Pairing of 20 active spin-½ fermions in an evenly spaced ladder of 6-fold levels: quasi-spin bounds

The model keeps five levels at ε = 0, 1, 2, 3, 4 (in model units), with room for 3, 3, 3, 3, 3 time-reversed pairs. Of the 20 spin-½ fermions, one in level 3 and one in level 4 stay unpaired (seniority 2), and their fixed energy 5 is left out. With p_j pairs in level j, and S₊ = Σ S_j₊ creating a pair in any state,
H = 2 p₂ + 4 p₃ + 6 p₄ + 8 p₅ − G S₊S₋, G = 0.8.
Bound the lowest energy E in this sector.

Bounds are rounded outwards (lower ones down, upper ones up), and the terms that go into them to the safe side. Gaps come from the printed numbers, unless stated otherwise.

Blocking leaves Ω = 3, 3, 2, 2, 3 places for 9 pairs. The levels are quasi-spins 3/2, 3/2, 1, 1, 3/2, with S_j₊S_j₋ = p_j(Ω_j − p_j + 1). The Fermi sea p = (3, 3, 2, 1, 0) gives E ≤ 20 − 0.8·(3·1 + 3·1 + 2·1 + 1·2) = 12. The total quasi-spin is ≤ 13/2, so its Casimir gives S₊S₋ ≤ 9·5 = 45 and E ≥ 20 − 0.8·45 = −16. The state φ that attains 45 fills each level to 9/13, and has energy (9/13)·50 − 36 ≤ −1.38.

Cauchy–Schwarz. Here the hole ordering S₊S₋ = S₋S₊ + 5 does better. With weights w = 0.18, 0.21, 0.17, 0.2, 0.24 of sum 1, S₋S₊ ≤ Σ S_j₋S_j₊/w_j, so H ≥ Σ f_j(p_j) − 4 with convex f_j:
f₁ = −(0.8/0.18)(p + 1)(3 − p), increments −4.44, 4.44, 13.33
f₂ = 2 p − (0.8/0.21)(p + 1)(3 − p), increments −1.81, 5.81, 13.43
f₃ = 4 p − (0.8/0.17)(p + 1)(2 − p), increments 4.00, 13.41
f₄ = 6 p − (0.8/0.2)(p + 1)(2 − p), increments 6.00, 14.00
f₅ = 8 p − (0.8/0.24)(p + 1)(3 − p), increments 4.67, 11.33, 18.00
The 9 smallest increments end at 13.33 (next: 13.41) and give p = (3, 2, 1, 1, 2), so E ≥ 0 − 7.429 − 5.412 − 2 + 6 − 4 ≥ −12.85.

Schur complement. The state φ draws 9 of 13 places without replacement, so its energy variance is (9·4/12)·[308/13 − (50/13)²] ≤ 26.699. Orthogonal to φ the quasi-spin is ≤ 11/2, so S₊S₋ ≤ 8·4 and H ≥ 20 − 0.8·32 = −5.6. With φ's energy rounded down, the lower root of (−1.385 − E)(−5.6 − E) = 26.699 gives E ≥ −9.08.

Two-level pieces. Write H as a sum of four pieces, each with one step of the spectrum and a share of G, so that E is at least the sum of their minima. With q pairs above level k, a piece is tridiagonal in q, for two quasi-spins that Perron–Frobenius makes maximal.
k | piece | quasi-spins | q | lowest ≥
1 | 2 q − 0.128 S₊S₋ | 3/2, 5 | 6 to 9 | 7.202
2 | 2 q − 0.216 S₊S₋ | 3, 7/2 | 3 to 7 | −1.034
3 | 2 q − 0.24 S₊S₋ | 4, 5/2 | 1 to 5 | −4.834
4 | 2 q − 0.216 S₊S₋ | 5, 3/2 | 0 to 3 | −6.433
Piece 1 has diagonal (7.776, 9.904, 12.544, 15.696) and off-diagonal −0.128·(√84, √96, √54). Shifted by −7.202, its pivots are 0.574, 0.304, 0.174, 3.4 > 0.
Piece 2 has diagonal (1.464, 2.384, 4.168, 6.816, 10.328) and off-diagonal −0.216·(√96, √150, 12, √84). Shifted by 1.034, its pivots are 2.50, 1.62, 0.895, 0.345, 0.010 > 0.
Piece 4 has diagonal (−3.888, −3.832, −2.912, −1.128) and off-diagonal −0.216·(√54, √96, √84). Shifted by 6.433, its pivots are 2.55, 1.61, 0.741, 0.015 > 0.
Summing all four, E ≥ −5.10.

Barta. No off-diagonal element of H is positive, so E is at least the least local energy Hψ/ψ of any ψ > 0. With the amplitude Π x_j^p_j on each placement of the 9 pairs, Hψ/ψ = Σ 2ε_j p_j − G[9 + (Σ p_j/x_j)(Σ (Ω_j − p_j) x_j)]. For x = 1, 0.867, 0.736, 0.603, 0.471, the five lowest of the 57 fillings p and the highest are
(0, 2, 2, 2, 3): 48 − 0.8·(9 + 14.711·3.867) ≥ −4.71
(3, 1, 0, 2, 3): 38 − 0.8·(9 + 13.84·3.206) ≥ −4.70
(3, 0, 1, 2, 3): 40 − 0.8·(9 + 14.045·3.337) ≥ −4.70
(2, 0, 2, 2, 3): 44 − 0.8·(9 + 14.404·3.601) ≥ −4.70
(3, 3, 0, 0, 3): 30 − 0.8·(9 + 12.83·2.678) ≥ −4.69
(1, 3, 2, 2, 1): 34 − 0.8·(9 + 12.618·2.942) ≥ −2.90
So E ≥ −4.71.

The projected BCS state (S₁₊ + 0.85 S₂₊ + 0.7 S₃₊ + 0.57 S₄₊ + 0.46 S₅₊)⁹|blocked⟩/9! has a squared norm of about 1.89, the t⁹ coefficient of (1 + t)³ (1 + 0.7225 t)³ (1 + 0.49 t)² (1 + 0.3249 t)² (1 + 0.2116 t)³. It has ⟨p⟩ ≈ 2.52, 2.36, 1.42, 1.22, 1.48 and, from unrounded values, Σ 2ε_j⟨p_j⟩ ≤ 29.53596 and ⟨S₊S₋⟩ ≥ 41.85192, so E ≤ 29.53596 − 0.8·41.85192 ≤ −3.9455. Barta's least and greatest local energies Hψ/ψ for a converged ψ > 0 (57 components, 20 ms) give −3.9491 ≤ E ≤ −3.9490, with ⟨p⟩ ≈ 2.52, 2.36, 1.42, 1.22, 1.47. That upper bound is a gain of 15.949 on the sea, of which this projected state misses 0.022%.

The column G = 0.8 gives the gap from each lower bound above to −3.9490, as a share of that gain. The other two use their own gains, and retuned, unrounded bounds.
method | G = 0.2 | G = 0.8 | G = 3.2 | time
Casimir | 774% | 76% | 14% | <1 ms
Cauchy–Schwarz | 135% | 56% | 39% | 30 ms
Schur | 689% | 32% | 0.32% | <1 ms
two-level pieces | 144% | 7.2% | 0.33% | 40 ms
Barta | 95% | 4.8% | 0.20% | 30 ms